Casimir inequalities for a spin-½ Heisenberg strip with two sites, one triangle and one square per cell

Each cell n ∈ ℤ has spins aₙ and bₙ of length ½ (ħ = 1), and

H = Σₙ [aₙ·bₙ + aₙ·aₙ₊₁ + 2 aₙ·bₙ₊₁ + bₙ·aₙ₊₂].

Bound the ground-state energy per cell, e, in exact rationals by adding angular momenta.

Bounds and percentage ranges are rounded outwards (lower ends down, upper ends up). The gap and percentages come from the printed bounds.

Averaged over n, let x = ⟨aₙ·bₙ⟩, y = ⟨aₙ·aₙ₊₁⟩, z = ⟨aₙ·bₙ₊₁⟩ and u = ⟨bₙ·aₙ₊₂⟩, so that e = x + y + 2z + u. A block here is two groups of spins, with one coupling inside each and one between them. The pairs in a group of total length A add up to [A(A + 1) − Σs(s + 1)]/2, and groups of lengths A ≥ B have a scalar product in [−B(A + 1), AB]. A block's lowest level is a linear inequality on the means, and a linear program combines these.

Single bonds give x ≥ −3/4, y ≥ −3/4, z ≥ −3/4 and u ≥ −3/4, so e ≥ −3/4 − 3/4 − 3/2 − 3/4 = −15/4 = −3.75.

Blocks of three spins:
- (a₁ + a₂ + b₂)² ≥ 3/4 (spin ½ or more) puts its three pairs' sum at or above (3/4 − 3×3/4)/2, so x + y + z ≥ −3/4 (the last optimum had −9/4).
- b₂·(a₁ + a₄) ≥ −½×(1 + 1), so z + u ≥ −1 (was −3/2).
Then e = (x + y + z) + (z + u) ≥ −3/4 − 1 = −7/4 = −1.75. An optimal point is x = −1/4, y = −1/4, z = −1/4, u = −3/4. Such blocks of four, five or six gain nothing in x, y, z and u alone.

All two-group blocks of up to six among seven consecutive spins (ordered a₁, b₁, a₂, …), with 12 unknowns, stay at −7/4.

From above, take products of blocks in which two groups at full length are coupled to their least total spin. The projection theorem gives the moments, and a bond between blocks has their product. Periods of 1, 2, 3 and 4 cells were searched.
- Single spins, repeated every cell: point a₁ up and b₁ down. Then x = −1/4, y = 1/4, z = −1/4 and u = −1/4, so e ≤ −3/4 = −0.75.
- Pairs, repeated every cell: couple a₁ with b₂ to a singlet, so that ⟨a₁·b₂⟩ = −3/4. Then x = 0, y = 0, z = −3/4 and u = 0, so e ≤ −3/2 = −1.5.
- Up to four spins: nothing lower was found.

Numerically, weighted clusters of 13 spins certify e ≥ −1.574 (4 s for the best cluster tried), and a matrix-product state of bond dimension 32 certifies e ≤ −1.556 (0.6 s). The gap between the rational bounds −7/4 and −3/2 is 0.250, about 16% of |e| ≈ 1.556. By the numerical bounds, the rational lower bound's own error is 70 to 78% of that gap.

The matrix-product state has x = −0.003, y = −0.003, z = −0.715 and u = −0.120 (uncertified). Its excess over −7/4 is the sum of each inequality's slack times its multiplier:

inequality | slack | multiplier | product
x + y + z ≥ −3/4 | 0.029 | 1 | 0.029
z + u ≥ −1 | 0.165 | 1 | 0.165

These products, from the rounded means, add up to 0.194.

With coupling J on the x, y and u bonds, e = Jx + Jy + 2z + Ju. Other blocks then matter too:
- a₃·(b₁ + a₂) ≥ −½×(1 + 1), so y + u ≥ −1.
- b₁·(a₁ + a₃) ≥ −½×(1 + 1), so x + u ≥ −1.
- a₃·(b₁ + a₂ + b₃) ≥ −½×(3/2 + 1), so x + y + u ≥ −5/4.

J | optimal x, y, z, u | e ≥
0 to 1 | 1/4, −1/4, −3/4, −1/4 | −3/2 − (1/4)J
1 to 8 | −1/4, −1/4, −1/4, −3/4 | −1/2 − (5/4)J